Torsional levels of 1-bromo-2-chloroethane

Let φ be the Br–C–C–Cl dihedral angle of 1-bromo-2-chloroethane (SMILES ClCCBr). In cm⁻¹, on 2π-periodic functions,

H = −(d/dφ)F(d/dφ) + V, F = 0.95 + 0.371 cos φ + 0.392 cos 2φ + 0.179 cos 3φ + 0.099 cos 4φ,
V = 1342 + 663 cos φ + 254 cos 2φ + 933 cos 3φ.

V was fitted to MP2/def2-TZVP energies along a relaxed scan (rms error 10 cm⁻¹), and F to the inverse reduced moment of inertia; the rounded numbers define H. Let E₀ < E₁ < … be the levels whose states are even in φ. Bound the ground level E₀ and the spacings above it, and find what they prove about the shape of 1-bromo-2-chloroethane. All claims are about this model, not about experiment.

Bounds, including derived ones, the tabulated min U and any figure marked "at least", are rounded outwards (lower ones down, upper ones up). Percentages come from the printed numbers.

Between 0° and 180°, V peaks at 0° (3192.0) and 119° (1817.7). The well at 67° has V = 553.536 and V″ = 8308.52, so its harmonic quantum is √(2·0.653149·8308.52) = 104.180 and its harmonic ground level 605.626. The well at 180° has V = 0.000 and V″ = 8044.00, so its harmonic quantum is √(2·0.891000·8044.00) = 119.726 and its harmonic ground level 59.863.

For any S(φ), Barta's inequality with exp S gives E₀ ≥ min U, where U = V − (FS′)′ − FS′². A cosine series S makes U a polynomial in cos φ, whose minimum is checked by Sturm's theorem.

S = −30.8 cos φ gives U ≈ 984.4 + 594.2 cos φ + 536.2 cos 2φ + 922.5 cos 3φ + 35.0 cos 4φ + 34.8 cos 5φ + 23.5 cos 6φ, with the minima 27.7 at 69° and 27.4 at 180°.

S = −37.86 cos φ + 7.03 cos 2φ gives a U with the minima 58.972 at 78° and 58.646 at 175°.

S = −19.55962 cos φ + 19.19 cos 2φ + 3.357 cos 3φ gives a U with the minima 59.4808 at 41°, 59.1873 at 119° and 58.8563 at 175°.

cosines in S | best min U found | distance to the upper bound 58.941283, relative to the zero-point energy 58.9 | time
1 | 27.4 | 54% | 90 ms
2 | 58.64 | 0.51% | 100 ms
3 | 58.856 | 0.14% | 200 ms
4 | 58.94091 | 0.00063% | 300 ms

Excited levels need another argument. Keep cos mφ for m ≤ M. Within the omitted waves H ≥ 0.629m², and only the first 4 of them couple back, so a finite matrix bounds every level from below. That floor passes E₃ only from m ≈ √(606.1/0.629) = 31.0. The upper ends are Ritz values, and the results after this table use M = 60. Rows that would repeat the one above are left out.

M | E₀ | E₃ | time
10 | [−237, 86] | [123, 853] | 8 ms
20 | [−70, 60] | [210, 608] | 20 ms
30 | [58.94044, 58.94145] | [462, 607] | 30 ms
40 | [58.941282, 58.941283] | [518, 607] | 40 ms
50 | [58.941282, 58.941283] | [606.098474, 606.098475] | 50 ms

In this table Barta's bound with 4 cosines is passed at M = 40. The lowest harmonic level, 59.863, is too high by at least 0.92.

With E₁ in [290.6703, 290.6704], the spacing E₁ − E₀ is 231.72 to 231.73. The same truncation works in the other sector, where the bounds are subtracted before rounding. Among sin mφ, the lowest level is 117.16 to 117.17 above E₀. E₀ is about 1758.8 below the lowest peak, at 119°.

Which levels belong to the well at 67°? A Ritz vector's residual, over the certified distance to the neighbouring levels, bounds the error in any probability (Davis–Kahan), here by 2×10⁻⁷. The weights from 0° to 119°, with its symmetric images, are:

level | energy | weight
E₀ | [58.941282, 58.941283] | ≤ 0.001
E₁ | [290.6703, 290.6704] | ≤ 0.001
E₂ | [511.8891, 511.8892] | ≤ 0.001
E₃ | [606.098474, 606.098475] | ≥ 0.999

So E₃ is the first of these levels to lie mostly in that range, and it is below the well's rim, 1817.7. That conformer of 1-bromo-2-chloroethane is 547.15 to 547.16 cm⁻¹ above the ground level. Against the well at 180°, the minima alone would say 553.54, and the harmonic levels 545.76.

Gaps and ratios use the printed bounds unless stated. Intermediate decimals and uncertified values are each rounded from full precision.